A three-state model of the C3–N4 spin correlation in pyrazinium, bounded by hand

Pyrazinium, C₄H₅N₂⁺, is the planar ring NH–CH–CH–N–CH–CH, numbered 1 to 6 in that order. The ring atoms lie on a circle in the yz plane, with z pointing from its centre to N1 and numbers increasing from +z towards +y, and outside bonds are radial. Its bonds, and their symmetric copies, are N1–C2 = 1.34, C2–C3 = 1.40, C3–N4 = 1.33, N–H = 1.01 and C–H = 1.09 Å. Take the Coulomb Hamiltonian Ĥ of 6 π electrons (36 more are frozen) in 6 orbitals: π₁² π₂² π₃² of Hartree–Fock (RHF) in cc-pVDZ, and the 3 virtual π combinations closest to the STO-3G space. A is the C3–N4 spin correlation, the scalar product of the π spins on the two atoms, averaged over its C₂v images. Atomic orbitals are the valence STO-3G functions, projected on the active orbitals and Löwdin-orthogonalized.

Keep only the RHF determinant Φ and the normalized parts π₃² → π₅² of ĤΦ and π₂ π₃ → π₄ π₅ of AΦ. In that order, rounding defines a finite model. With rows separated by semicolons, the energy above Φ's, in 0.01 Eh, is
H = [0, 8, 6; 8, 64, −2; 6, −2, 68],
and A = −0.16714 + 0.001B, with
B = [0, 0, 76; 0, 0, −76; 76, −76, 0].
Enclose ⟨B⟩ in the lowest eigenvector ψ of H, whose eigenvalue is E₀. Bounds are rounded outwards.

The bounds on s² and 2sΔ, and the second proof's energy U, are rounded up before they are used. Widths and the percentage come from the printed numbers.

Without its first row and column, H has Gershgorin discs that start at 64 − 2 = 62 and 68 − 2 = 66. By interlacing, its second eigenvalue is at least β = 62. The discs of B give −152 ≤ B ≤ 152. A trial vector with mean energy U and variance σ² is within an angle of ψ whose sine s obeys s² ≤ σ²/(σ² + (β − U)²). If B has mean b and variance Δ² in it, splitting ψ along and across it gives b − 2sΔ − s²(b + 152) ≤ ⟨B⟩ ≤ b + 2sΔ + s²(152 − b).

Φ itself has U = b = 0, σ² = 8² + 6² = 100 and Δ² = 76² = 5776. So s² ≤ 100/(100 + 62²) ≈ 0.0254, 2sΔ ≤ 24.3, and ⟨B⟩ lies in [−29, 29].

First-order perturbation theory gives (1, −8/64, −6/68), and 20 times that rounds to v = (20, −2, −2). Then v·v = 408, Hv = (−28, 36, −12) and Bv = (−152, 152, 1672), so U = −608/408 ≈ −1.49020, σ² = 2224/408 − U² ≈ 3.2303, b = −6688/408 ≈ −16.392 and Δ² = 2841792/408 − b² ≈ 6696. So s² ≤ 3.2303/(3.2303 + 63.49²) ≈ 0.000801, 2sΔ ≤ 4.64, and ⟨B⟩ lies in [−21.2, −11.6].

Correcting each entry but the first by its residual over H_ii − U gives (20, −2 − 33/65.5, −2 + 15/69.5), and 5 times that rounds to v = (100, −13, −9). Then v·v = 10250, Hv = (−158, −14, 14) and Bv = (−684, 684, 8588), so U = −15744/10250 ≈ −1.536000, σ² = 25356/10250 − U² ≈ 0.11446, b = −154584/10250 ≈ −15.081 and Δ² = 74689456/10250 − b² ≈ 7059. So s² ≤ 0.11446/(0.11446 + 63.536²) ≈ 2.84×10⁻⁵, 2sΔ ≤ 0.896, and ⟨B⟩ lies in [−16.0, −14.1].

Correcting each entry but the first by its residual over H_ii − U gives (100, −13 + 34/65.5, −9 − 0.2/69.5), and 5 times that rounds to v = (500, −62, −45). Then v·v = 255869, Hv = (−766, 122, 64) and Bv = (−3420, 3420, 42712), so U = −393444/255869 ≈ −1.53767748, σ² = 605736/255869 − U² ≈ 0.0029156, b = −3844080/255869 ≈ −15.024 and Δ² = 1847707744/255869 − b² ≈ 6996. So s² ≤ 0.0029156/(0.0029156 + 63.538²) ≈ 7.23×10⁻⁷, 2sΔ ≤ 0.143, and ⟨B⟩ lies in [−15.17, −14.88].

A second proof needs no gap. If H + λB − L is positive, its mean in ψ gives λ⟨B⟩ ≥ L − E₀ ≥ L − U, with U = −1.53767 from the last v. Each L is just under the lowest eigenvalue of H + λB, found numerically, at the best of 12 round λ of each sign. For λ = 0.001 and L = −1.55284 that matrix is [1.55284, 8, 6.076; 8, 65.55284, −2.076; 6.076, −2.076, 69.55284]. Eliminating from the last row up, exactly but shown rounded, leaves [1.022053, 8.181355; 8.181355, 65.490876], and finally 1.022053 − 8.181355²/65.490876 ≈ 8×10⁻⁶. All pivots are positive, so ⟨B⟩ ≥ (−1.55284 + 1.53767)/0.001 = −15.17.

For λ = −0.001 and L = −1.52282 that matrix is [1.52282, 8, 5.924; 8, 65.52282, −1.924; 5.924, −1.924, 69.52282]. Eliminating from the last row up, exactly but shown rounded, leaves [1.018039, 8.163943; 8.163943, 65.469575], and finally 1.018039 − 8.163943²/65.469575 ≈ 1×10⁻⁵. All pivots are positive, so ⟨B⟩ ≤ (−1.52282 + 1.53767)/(−0.001) = −14.85.

The two intervals are about equally wide. Together they put ⟨B⟩ in [−15.17, −14.88], and this model's ⟨A⟩ in [−0.18231, −0.18202]. Diagonalization (uncertified) gives E₀ = −1.53772, a second eigenvalue of 64.6 against β = 62, and ⟨B⟩ = −15.011, of whose size the width is 1.9%. With all ¹A₁ states of these orbitals, ⟨A⟩ would be −0.2475; the bounds cover neither the truncation nor the rounding.